A ground-state bootstrap for a spin-½ chain with XXX, ZXZ and Z terms

Each site n ∈ ℤ has a spin ½, with Pauli matrices Xₙ, Yₙ, Zₙ, and

H = Σₙ [XₙXₙ₊₁Xₙ₊₂ + 0.5 ZₙXₙ₊₁Zₙ₊₂ − 0.75 Zₙ].

Without a trial state, bound ⟨Zₙ⟩ and the energy per site, e, in every translation-invariant ground state.

Bounds are rounded outwards (lower ones down, upper ones up). Widths and percentages come from the printed bounds.

A ground state is stationary and no local operator A can lower its energy, so ⟨[H, A]⟩ = 0 and ⟨A†[H, A]⟩ ≥ 0. Here

[H, Xₙ] = 2i(−0.75Yₙ + 0.5Zₙ₋₂Xₙ₋₁Yₙ + 0.5YₙXₙ₊₁Zₙ₊₂),
[H, Yₙ] = 2i(0.75Xₙ + Xₙ₋₂Xₙ₋₁Zₙ − 0.5Zₙ₋₂Xₙ₋₁Xₙ + Xₙ₋₁ZₙXₙ₊₁ + 0.5Zₙ₋₁ZₙZₙ₊₁ − 0.5XₙXₙ₊₁Zₙ₊₂ + ZₙXₙ₊₁Xₙ₊₂),
[H, Zₙ] = 2i(−Xₙ₋₂Xₙ₋₁Yₙ − Xₙ₋₁YₙXₙ₊₁ − 0.5Zₙ₋₁YₙZₙ₊₁ − YₙXₙ₊₁Xₙ₊₂).

A semidefinite program over locally translation-invariant density matrices on four spins gives only ⟨Zₙ⟩ ≥ −1. Each line adds one equation, or the real part of one inequality, rescaled and with its strings translated to the origin. It was picked for its gain and brevity, from up to 12 violated ones tried at that step. Its value at the previous optimum and the program's new bound follow.
- A = X₁X₂ − Y₁Y₂: ⟨6Z₁ − 2X₁X₂X₃ − 3Z₁X₂Z₃ − Z₁X₂Z₄ − Z₁X₃Z₄⟩ ≥ 0 (was −6.00), and now ⟨Zₙ⟩ ≥ −0.576.
- A = Z₁Y₂: ⟨3Z₁X₂ + 2Z₁Z₂ − 4X₁X₂Y₃Y₄ − 2Z₁X₂X₃Z₄ + 4Z₁Z₂X₃X₄⟩ = 0 (was 2.54), and now ⟨Zₙ⟩ ≥ −0.521.
- A = Y₁Z₂: ⟨3X₁Z₂ + 2Z₁Z₂ + 4X₁X₂Z₃Z₄ − 4Y₁Y₂X₃X₄ − 2Z₁X₂X₃Z₄⟩ = 0 (was 1.65), and now ⟨Zₙ⟩ ≥ −0.508.
- A = Y₁: ⟨3X₁ + 2X₁X₂Z₃ + 4X₁Z₂X₃ + 2Z₁X₂X₃ + 2Z₁Z₂Z₃⟩ = 0 (was −2.14), and now ⟨Zₙ⟩ ≥ −0.500.

Starting afresh from ⟨Zₙ⟩ ≤ 1:
- A = Y₁Z₂: ⟨3X₁Z₂ + 2Z₁Z₂ + 4X₁X₂Z₃Z₄ − 4Y₁Y₂X₃X₄ − 2Z₁X₂X₃Z₄⟩ = 0 (was 2.00), and now ⟨Zₙ⟩ ≤ 0.924.
- A = Y₁X₂: ⟨3X₁X₂ + 4X₁Z₂ − 3Y₁Y₂ − 2X₁Z₃ + 4Z₁X₃ + 4X₁X₂Z₃X₄ + 2Y₁Y₂X₃Z₄ − 2Z₁X₂X₃X₄⟩ = 0 (was −1.63), and now ⟨Zₙ⟩ ≤ 0.897.
- A = Y₁: ⟨3X₁ + 2X₁X₂Z₃ + 4X₁Z₂X₃ + 2Z₁X₂X₃ + 2Z₁Z₂Z₃⟩ = 0 (was 1.50), and now ⟨Zₙ⟩ ≤ 0.873.
- A = X₂ + 2Z₂ + 2iZ₁Y₂: ⟨6X₁ + 13Z₁ + 80X₁X₂X₃ − 12X₁X₂Z₃ − 8X₁Z₂X₃ − 12Z₁X₂X₃ + 28Z₁X₂Z₃ − 4Z₁Z₂Z₃ + 32Z₁X₃X₄ − 8Z₁X₃Z₄⟩ ≤ 0 (was 9.46), and now ⟨Zₙ⟩ ≤ 0.858.

Starting afresh from e ≤ 1.272:
- A = Y₂ − iZ₂ + 2X₁Y₂: ⟨32X₁ − 27Z₁ + 32X₁X₂ − 12X₁Z₂ + 24X₁X₃ + 12Z₁Z₃ + 72X₁X₂X₃ + 32Z₁X₂Z₃ + 16X₁X₃X₄ + 16X₁X₂X₃X₄ + 8X₁Z₂X₃Z₄⟩ ≤ 0 (was 159.26), and now e ≤ 0.565.
- A = 2X₁Y₂ + iY₁Y₂: ⟨15Z₁ + 4Z₁X₂ − 6Z₁Z₂ − 28X₁X₂X₃ − 14Z₁X₂Z₃ + 8Z₁X₂X₃X₄ + 4Z₁Z₂X₃Z₄⟩ ≥ 6 (was −15.98), and now e ≤ 0.187.
- A = X₂ + iY₂ + iZ₁Y₂: ⟨3Z₁ + 4Z₁X₂ + 6Z₁Z₂ − 20X₁X₂X₃ − 14Z₁X₂Z₃ + 4Z₁X₃Z₄ − 8Z₁X₂X₃X₄ − 4Z₁Z₂X₃Z₄⟩ ≥ 6 (was −13.36), and now e ≤ 0.077.

The state may be averaged over complex conjugation and over the Pauli strings that commute with H, which settles many equations. With the remaining ones that fit the window (for single strings A within it), and the inequalities of all A on k adjacent spins, the bounds are as follows. Widths are those of e, relative to the estimate |e| ≈ 1.19335 from the trial state below.

spins | k | equations | ⟨Zₙ⟩ | e | width / |e| | time
3 | 1 | 1 | −0.673 to 0.951 | −1.559 to 0.187 | 146% | 0.05 s
4 | 2 | 5 | −0.393 to 0.789 | −1.272 to −0.215 | 89% | 0.1 s
5 | 3 | 22 | 0.013 to 0.678 | −1.223 to −0.644 | 49% | 1 s
6 | 3 | 92 | 0.087 to 0.642 | −1.223 to −0.675 | 46% | 25 s

A matrix-product state of bond dimension 32 has ⟨Zₙ⟩ = 0.4547 and proves e ≤ −1.19335. On five spins:

conditions | ⟨Zₙ⟩
equations only | −0.751 to 0.751
equations, k = 1 | −0.360 to 0.751
equations, k = 2 | −0.240 to 0.717
equations, k = 3 | 0.013 to 0.678
e ≤ −1.19335 only | 0.238 to 0.648
equations, k = 3, e ≤ −1.19335 | 0.321 to 0.518

The interval from commutators, of width 0.665, is 1.6 times wider than the one from the trial energy, of width 0.410. On five spins positivity alone gives e ≥ −1.223, and commutators add nothing to these digits. Without a trial state, the best bounds are 0.087 ≤ ⟨Zₙ⟩ ≤ 0.642 and −1.223 ≤ e ≤ −0.675. They come from the first table's row for six spins. The programs' certificates are not printed.